At which order in the interaction does each density-matrix bound fail? HAsS, (10e, 8o)

The model geometry is Cs, with these bond lengths in Å: As–S 2.04; As–H 1.55. Angle: H–As–S 101°. H is the Coulomb Hamiltonian of 10 electrons in the 8 active orbitals of a ¹A′ CASSCF/cc-pVDZ solution, with 20 inner orbitals (15 a′, 5 a″) kept full. The orbitals listed are the canonical Hartree–Fock orbitals of this H. This finite model is defined by its integrals in double precision, and its lower bounds say nothing about the continuum.

Orbitals (Cs labels; main atomic weights):
1 (a′): σ(As–S, As–H); As 4s 61%, H 1s 17%
2 (a′): σ(As–S, As–H); As 4p 38%, S 3p 35%
3 (a′): in-plane π(As–S); As 4p 49%, S 3p 38%
4 (a″): π(As–S); S 3p 62%, As 4p 37%
5 (a′): in-plane π*(As–S); S 3p 68%, As 4p 14%
6 (a″): π*(As–S); As 4p 61%, S 3p 38%
7 (a′): σ*(As–S); As 4p 51%, S 3p 29%
8 (a′): σ*(As–H); H 1s 39%, As 4p 36%

The determinant Φ with occupations |22222000⟩ lies at −2632.2663 hartree. E is H's lowest singlet eigenvalue, in millihartree (mEh) from there, and −E will be called the correlation energy. Now let F be Φ's Fock operator and H(λ) = F + λ(H − F), with integrals again in double precision. E(λ) is its lowest singlet eigenvalue minus ⟨Φ|H(λ)|Φ⟩. How do the lower bounds on E(λ)/λ² depend on λ?

Energy bounds are rounded outwards (lower ones down, upper ones up). The gaps and percentages that follow come from the printed numbers.

⟨H⟩ is linear in the one- and two-electron density matrices (the moments), so its minimum under conditions that every state obeys is a lower bound, here certified in interval arithmetic. The minimizing moments are called the optimum. With annihilators a, occupations n = a†a and their total N, ⟨B†B⟩ ≥ 0 for any linear combination B of monomials aa (D), a†a† (Q) or a†a (G). For aaa (T1) or a†aa (T2), the three-electron terms cancel in ⟨B†B + BB†⟩ ≥ 0. The moments are spin-invariant, and obey the sum rules ⟨X(N − 10)⟩ = ⟨XS_z⟩ = 0 for X = 1 or a†a.

The orbital energies are −774, −517, −463, −388, −343, 23, 285, 343 mEh. As λ → 0, E/λ² tends to the MP2 energy. In it, moving electrons i,j → a,b gives −c(x² + y² − xy)/Δ, with the repulsion integrals x = (i,a|j,b) and y = (i,b|j,a), the rise Δ in orbital energies, and c = 1, 2 or 4 orderings of the indices. The largest terms are:
4,4 → 6,6: (4,6|4,6) = 103, so −103²/822 = −12.9
2,4 → 6,7: (2,6|4,7) = 8 and (2,7|4,6) = 55, so −4×(8² + 55² − 8×55)/1213 = −8.7
3,4 → 6,7: (3,6|4,7) = 2 and (3,7|4,6) = 35, so −4×(2² + 35² − 2×35)/1159 = −4.0
3,4 → 6,8: (3,6|4,8) = −2 and (3,8|4,6) = −32, so −4×(2² + 32² − 2×32)/1217 = −3.2
4,5 → 6,7: (4,6|5,7) = 25 and (4,7|5,6) = 0, so −4×(25² + 0² − 25×0)/1039 = −2.4
2,2 → 7,7: (2,7|2,7) = 61, so −61²/1604 = −2.3
2,2 → 8,8: (2,8|2,8) = 63, so −63²/1720 = −2.3
From unrounded integrals, all terms add up to −57.81 (uncertified).

Bounds on E/λ², from above by the numerically exact full-CI state Ψ, with each gap as a share of that correlation energy. Pauli caps each spin orbital at one electron, and – was not solved. At λ = 2, the lowest state is no longer one that resembles Φ.
λ | weight of Φ | upper | D+Pauli | DQ | DG | DQG | DQG+T1 | DQG+T1+T2
1/32 | 0.99995 | −58.166 | −75966 (130502%) | −214.1 (268%) | −70.97 (22%) | −62.26 (7.0%) | −60.089 (3.3%) | –
1/16 | 0.99981 | −58.536 | −38888 (66334%) | −214.9 (267%) | −71.55 (22%) | −62.70 (7.1%) | −60.499 (3.4%) | –
1/8 | 0.9992 | −59.3066 | −20331 (34181%) | −216.7 (265%) | −72.77 (23%) | −63.60 (7.2%) | −61.37 (3.5%) | −59.3079 (0.0022%)
1/4 | 0.9966 | −60.9706 | −11060 (18040%) | −221.6 (263%) | −75.50 (24%) | −65.61 (7.6%) | −63.29 (3.8%) | −60.9781 (0.012%)
1/2 | 0.9844 | −64.8694 | −6304 (9618%) | −238.1 (267%) | −82.31 (27%) | −70.57 (8.8%) | −67.95 (4.7%) | −64.9174 (0.074%)
1 | 0.910 | −76.063 | −3727 (4800%) | −337 (343%) | −107.0 (41%) | −86.58 (14%) | −82.44 (8.4%) | −76.450 (0.51%)
2 | 0.000 | −169.46 | −2191 (1193%) | −609 (259%) | −232.9 (37%) | −193.1 (14%) | −186.31 (9.9%) | −174.99 (3.3%)
−1/2 | 0.9896 | −53.2508 | −9982 (18645%) | −212.1 (298%) | −64.13 (20%) | −57.08 (7.2%) | −55.31 (3.9%) | −53.2782 (0.051%)
−1 | 0.957 | −51.396 | −5533 (10665%) | −229.3 (346%) | −64.23 (25%) | −56.75 (10%) | −54.80 (6.6%) | −51.625 (0.45%)
seconds at λ = 1 | – | – | 0.1 | 0.2 | 0.2 | 0.3 | 0.6 | 4.4

If a gap in E goes as λᵖ, then doubling λ multiplies the gap in E/λ² by 2ᵖ⁻².
conditions | λ | p
D+Pauli | 1/32 to 1/16 | 2 + log₂(38829.464/75907.834) = 1.0
DQ | 1/32 to 1/16 | 2 + log₂(156.364/155.934) = 2.0
DG | 1/32 to 1/16 | 2 + log₂(13.014/12.804) = 2.0
DQG | 1/32 to 1/16 | 2 + log₂(4.164/4.094) = 2.0
DQG+T1 | 1/32 to 1/16 | 2 + log₂(1.963/1.923) = 2.0
DQG+T1+T2 | 1/4 to 1/2 | 2 + log₂(0.0480/0.0075) = 4.7
To judge by these couplings: D+Pauli fails already at first order; DQ, DG, DQG and DQG+T1 get the second-order (MP2) term wrong; DQG+T1+T2 has an error that falls much faster than λ².

An eigenvalue is the least value of a condition's mean square over B with coefficients of norm 1. These are uncertified, like the moments below (– if above −10⁻⁵).
λ | 1/8 | 1/4 | 1/2 | 1 | 2 | −1/2 | −1
G at the DQ optimum | −0.014 | −0.056 | −0.24 | −1.1 | −2.0 | −0.18 | −0.61
T1 at the DQG optimum | −0.00005 | −0.00022 | −0.0012 | −0.0088 | −0.091 | −0.00061 | −0.0028
T2 at the DQG optimum | −0.00010 | −0.00043 | −0.0022 | −0.016 | −0.13 | −0.00099 | −0.0045

At λ = 1/4, the DQ optimum violates G, for example on orbital 8 [σ*(As–H)]. For B = a†₈↑a₈↓, B†B = (1−n₈↑)n₈↓ = n₈↓ − n₈↑n₈↓ has the mean 0.0003 in Ψ, but −0.0018 in that optimum.

At λ = 1/4, the DQG optimum violates T1, for example on orbitals 2 [σ(As–S, As–H)], 5 [in-plane π*(As–S)], 7 [σ*(As–S)] and 8 [σ*(As–H)]. Take B₁ = a₇↑a₅↑a₂↑ and B₂ = a₈↑a₅↑a₂↑ (braces are anticommutators).
rounded mean of | Ψ | DQG
{B₁†, B₁} = n₂↑n₅↑n₇↑ + (1−n₂↑)(1−n₅↑)(1−n₇↑) = 1 − n₂↑ − n₅↑ − n₇↑ + n₂↑n₅↑ + n₂↑n₇↑ + n₅↑n₇↑ | 0.000291 | 0.000286
{B₂†, B₂} = n₂↑n₅↑n₈↑ + (1−n₂↑)(1−n₅↑)(1−n₈↑) | 0.000265 | 0.000171
{B₁†, B₂} = [n₂↑n₅↑ − (1−n₂↑)(1−n₅↑)]a†₇↑a₈↑ = −(1 − n₂↑ − n₅↑)a†₇↑a₈↑ | −0.000153 | −0.000257
In the last column the cross term's size exceeds the Cauchy–Schwarz limit √(0.000286×0.000171) = 0.000221. For B = B₁ + B₂, ⟨B†B + BB†⟩ = 0.000286 + 0.000171 − 2×0.000257 = −0.000057, against 0.000250 in Ψ.

At λ = 1/4, the DQG optimum violates T2, for example on orbitals 2 [σ(As–S, As–H)], 4 [π(As–S)] and 6 [π*(As–S)]. Take B₁ = a†₂↓a₄↑a₂↑ and B₂ = a†₆↓a₆↑a₄↑.
rounded mean of | Ψ | DQG
{B₁†, B₁} = n₂↑(1−n₂↓)n₄↑ + (1−n₂↑)n₂↓(1−n₄↑) = n₂↓ − n₂↑n₂↓ + n₂↑n₄↑ − n₂↓n₄↑ | 0.000364 | 0.000243
{B₂†, B₂} = n₄↑n₆↑(1−n₆↓) + (1−n₄↑)(1−n₆↑)n₆↓ | 0.000027 | 0.000012
{B₁†, B₂} = −[n₄↑ + (1−n₄↑)]a†₂↑a†₆↓a₆↑a₂↓ = −a†₂↑a†₆↓a₆↑a₂↓ | −0.000038 | −0.000094
In the last column the cross term's size exceeds the Cauchy–Schwarz limit √(0.000243×0.000012) = 0.000054. For B = B₁ + 2B₂, ⟨B†B + BB†⟩ = 0.000243 + 4×0.000012 − 4×0.000094 = −0.000085, against 0.000320 in Ψ.

At λ = 2, the DQ optimum violates G, for example on orbitals 3 [in-plane π(As–S)], 5 [in-plane π*(As–S)] and 7 [σ*(As–S)]. Take B₁ = a†₃↑a₅↑ and B₂ = a†₇↓a₃↓.
rounded mean of | Ψ | DQ
B₁†B₁ = (1−n₃↑)n₅↑ = n₅↑ − n₃↑n₅↑ | 0.141 | 0.311
B₂†B₂ = n₃↓(1−n₇↓) = n₃↓ − n₃↓n₇↓ | 0.666 | 0.032
B₁†B₂ = a†₅↑a₃↑a†₇↓a₃↓ = a†₅↑a†₇↓a₃↓a₃↑ | 0.059 | 0.430
In the last column the cross term's size exceeds the Cauchy–Schwarz limit √(0.311×0.032) = 0.100. For B = B₁ − B₂, ⟨B†B⟩ = 0.311 + 0.032 − 2×0.430 = −0.517, against 0.689 in Ψ.

At λ = −1, the DG optimum violates Q, for example on orbitals 4 [π(As–S)] and 6 [π*(As–S)]. Take B₁ = a†₆↑a†₆↓ and B₂ = a†₄↑a†₄↓.
rounded mean of | Ψ | DG
B₁†B₁ = (1−n₆↑)(1−n₆↓) = 1 − n₆↑ − n₆↓ + n₆↑n₆↓ | 0.9690 | 0.9602
B₂†B₂ = (1−n₄↑)(1−n₄↓) = 1 − n₄↑ − n₄↓ + n₄↑n₄↓ | 0.0104 | 0.0104
B₁†B₂ = a₆↓a₆↑a†₄↑a†₄↓ = a†₄↑a†₄↓a₆↓a₆↑ | 0.0973 | 0.1105
In the last column the cross term's size exceeds the Cauchy–Schwarz limit √(0.9602×0.0104) = 0.0999. For B = B₁ − 7B₂, ⟨B†B⟩ = 0.9602 + 49×0.0104 − 14×0.1105 = −0.0772, against 0.1164 in Ψ.

The DQ gap is 8.4 times the DG gap with repulsion (λ = 1), and 14 times it with attraction (λ = −1).